Choosing moments to bound the energy of a C₁₂H₁₂ hydrocarbon with one square in the Hubbard model

The molecule is C₁₂H₁₂, with the SMILES C=CC=C(C=C)C=CC1=CC=C1. Its 12 carbons, numbered in that order, have one π orbital each, and the 12 bonds are 1–2–3–4–5–6, 7–8–9–10–11–12, 4–7 and 9–12. The Hamiltonian is H = −t Σ hᵢⱼ + U Σ nᵢ↑nᵢ↓, where hᵢⱼ = Σσ (c†ᵢσ cⱼσ + h.c.) hops along a bond. Here t = 1 and U = 3, so energies are in units of t.

E₀ is the lowest energy of this finite lattice model with 12 π electrons. Which of 11 families of constraints raise a lower bound on it most cheaply?

Bounds are rounded outwards (lower ones down, upper ones up). Unless stated otherwise, gaps and percentages come from the printed numbers.

The Hückel levels are ±2.219, ±1.977, ±1.325, ±1.075, ±0.506 and 0 (twice), so 12 free electrons leave an open shell, with two in the two orbitals at 0, at a total of −14.20. With the interaction, the best determinant found, which breaks spin symmetry with |n↑ − n↓| up to 0.78, gives E₀ ≤ −6.841, and a Lanczos vector of spin 0 over 853,776 determinants gives E₀ ≤ −7.912. Their difference, 1.071, serves as the correlation energy.

A ground state makes the matrix ⟨A†B⟩ positive semidefinite for A, B in any list of operators, and has ⟨A†(Σnᵢ − 12)⟩ = 0, so the least ⟨H⟩ under these conditions is a lower bound. The first list has 1, cᵢσ, nᵢ, nᵢ↑nᵢ↓, cᵢ↑cᵢ↓, the spins Sᵢ and their adjoints. Averaging over spin rotations, particle–hole conjugation and the symmetry (10↔12) leaves 265 unknown moments, and the bound is −14.205, which up to rounding is no better than dropping the interaction. No state has the optimal moments found. They make atom 5 empty, single and double with probabilities p₀ = 0.000, p₁ = 1.000 and p₂ = 0.000, for which Cauchy–Schwarz limits √(⟨h₄₅⟩² + ⟨h₅₆⟩²) to √(8p₁)(√p₀ + √p₂) = 0.00, yet they have √(0.843² + 1.801²) = 1.99.

At atom 4 the equations of motion are
  [c₄↑, H] = −c₃↑ − c₅↑ − c₇↑ + 3n₄↓c₄↑,
  [n₄↓c₄↑, H] = 3n₄↓c₄↑ − (n₄↓c₃↑ − S⁻₄c₃↓ + c†₃↓c₄↑c₄↓) − (n₄↓c₅↑ − S⁻₄c₅↓ + c†₅↓c₄↑c₄↓) − (n₄↓c₇↑ − S⁻₄c₇↓ + c†₇↓c₄↑c₄↓).
They suggest some of these 11 candidates, each taken together with adjoints, spin-rotated images and i ↔ j:
- Hubbard operators: nᵢ↓cᵢ↑ on the 12 atoms
- bond hops: c†ᵢσ cⱼσ′ on the 12 bonds
- spin-dressed electrons: Sᶻᵢcⱼ↑ + S⁻ᵢcⱼ↓ on the 12 bonds
- charge-dressed electrons: nᵢcⱼ↑ on the 12 bonds
- pair-dressed holes: c†ⱼ↓cᵢ↑cᵢ↓ on the 12 bonds
- exchange operators: Sᵢ·Sⱼ on the 12 bonds
- spin twists: Sᵢ×Sⱼ on the 12 bonds
- distant spin dressings: Sᶻᵢcₖ↑ + S⁻ᵢcₖ↓ on the 12 pairs i, k two bonds apart
- distant pair dressings: c†ₖ↓cᵢ↑cᵢ↓ on the 12 pairs i, k two bonds apart
- three-site operators: the spin-½ parts of c†cc, one factor per atom, on the 14 connected triples
- four-site density matrices: ρ ⪰ 0 on the 15 connected sets of four

Each round tries every candidate left. The table gives the share of the remaining gap that it closes, and in brackets the moments that it adds. Of those that close at least 2% and a third of the round's largest share, the best per added moment is kept. A row ends when its family is kept, and too large means over 3500 moments. Nothing tried in round 5 reaches 2%, so we stop there. Figures for sets whose bounds aren't printed use unrounded values.

candidate | round 1 | round 2 | round 3 | round 4 | round 5
Hubbard operators | 84% (81)
bond hops | 77% (271) | 4% (271) | 14% (259) | 1% (237) | too large
spin-dressed electrons | 0% (186) | 59% (268)
charge-dressed electrons | 59% (186) | 13% (268) | 6% (412) | 6% (544) | too large
pair-dressed holes | 50% (166) | 7% (258) | 4% (424) | 4% (556) | too large
exchange operators | 0% (140) | 0% (140) | 0% (140) | 0% (140) | too large
spin twists | 0% (48) | 0% (48) | 15% (48) | 1% (48) | 0% (48)
distant spin dressings | 0% (194) | 45% (287) | 48% (459)
distant pair dressings | 0% (208) | 7% (301) | 3% (475) | 4% (691) | too large
three-site operators | 0% (1114) | 16% (1382) | 47% (1879) | 29% (2345)
four-site density matrices | too large | too large | too large | too large | too large

round | added | moments | largest block | seconds for the kept set | E₀ ≥ | gap/correlation energy
1 | Hubbard operators | 346 | 22 | 0.2 | −8.891 | 91%
2 | spin-dressed electrons | 614 | 42 | 0.4 | −8.309 | 37%
3 | distant spin dressings | 1073 | 63 | 1.5 | −8.119 | 19%
4 | three-site operators | 3418 | 129 | 25 | −8.060 | 14%

The spin-dressed electrons work together with the Hubbard operators: they raise the bound by under 0.001 in round 1, but by 0.582 in round 2. Once the Hubbard operators are in, the gain from bond hops falls from 4.847 to 0.041. Leaving one family out of the final set multiplies its gap by 39 (Hubbard operators), 3.2 (spin-dressed electrons), 1.44 (distant spin dressings) and 1.40 (three-site operators).

Here are some uncertified moments of the optima found, beside the symmetry-averaged trial state's. Spin correlations are left out where the energy needn't fix them yet.

moment | round 1 | round 2 | round 4 | trial state
⟨n₁↑n₁↓⟩ | 0.075 | 0.086 | 0.092 | 0.098
⟨n₂↑n₂↓⟩ | 0.125 | 0.128 | 0.130 | 0.132
⟨n₃↑n₃↓⟩ | 0.100 | 0.115 | 0.121 | 0.128
⟨n₄↑n₄↓⟩ | 0.130 | 0.141 | 0.147 | 0.153
⟨n₅↑n₅↓⟩ | 0.119 | 0.126 | 0.127 | 0.128
⟨h₁₂⟩ | 1.328 | 1.320 | 1.331 | 1.401
⟨h₂₃⟩ | 1.067 | 1.009 | 0.967 | 0.887
⟨h₃₄⟩ | 1.015 | 1.062 | 1.109 | 1.167
⟨h₄₅⟩ | 0.896 | 0.817 | 0.772 | 0.740
⟨h₄₇⟩ | 0.979 | 0.974 | 0.957 | 0.887
⟨S₁·S₂⟩ | – | −0.443 | −0.431 | −0.463
⟨S₂·S₃⟩ | – | −0.285 | −0.229 | −0.189
⟨S₃·S₄⟩ | – | −0.309 | −0.287 | −0.310
⟨S₄·S₅⟩ | – | −0.206 | −0.136 | −0.122

The mean occupations per one-electron orbital, each rounded on its own, are:

level | round 1 | round 2 | round 4 | trial state
−2.219 | 1.947 | 1.906 | 1.898 | 1.902
−1.977 | 1.935 | 1.903 | 1.895 | 1.895
−1.325 | 1.870 | 1.853 | 1.849 | 1.840
−1.075 | 1.820 | 1.824 | 1.822 | 1.810
−0.506 | 1.559 | 1.658 | 1.683 | 1.667
0.000 | 1.000 | 1.000 | 1.000 | 1.000
0.506 | 0.441 | 0.342 | 0.317 | 0.332
1.075 | 0.180 | 0.176 | 0.178 | 0.190
1.325 | 0.130 | 0.147 | 0.151 | 0.160
1.977 | 0.065 | 0.097 | 0.105 | 0.105
2.219 | 0.053 | 0.094 | 0.102 | 0.098

With the multipliers checked in interval arithmetic, the families kept give −8.060 ≤ E₀ ≤ −7.912. For other values of U, here is the bracket with the first list and Hubbard operators, and the share of it that one more family closes. Families that would need 1800 moments or more in the original model are left out.

U | 1 | 2 | 4 | 8 | 16
E₀ ≤ | −11.627 | −9.542 | −6.664 | −3.916 | −2.072
E₀ ≥ | −11.985 | −10.255 | −7.798 | −5.065 | −2.848
bond hops | <0.1% | 2% | 5% | 3% | 2%
spin-dressed electrons | 61% | 61% | 59% | 59% | 61%
charge-dressed electrons | 9% | 12% | 15% | 18% | 16%
pair-dressed holes | 7% | 7% | 6% | 5% | 2%
exchange operators | 0% | 0% | 0% | 0% | 0%
spin twists | 0% | 0% | 0% | 0% | 0%
distant spin dressings | 55% | 49% | 41% | 28% | 14%
distant pair dressings | 18% | 11% | 5% | 1% | 0.1%
three-site operators | 13% | 15% | 16% | 12% | 6%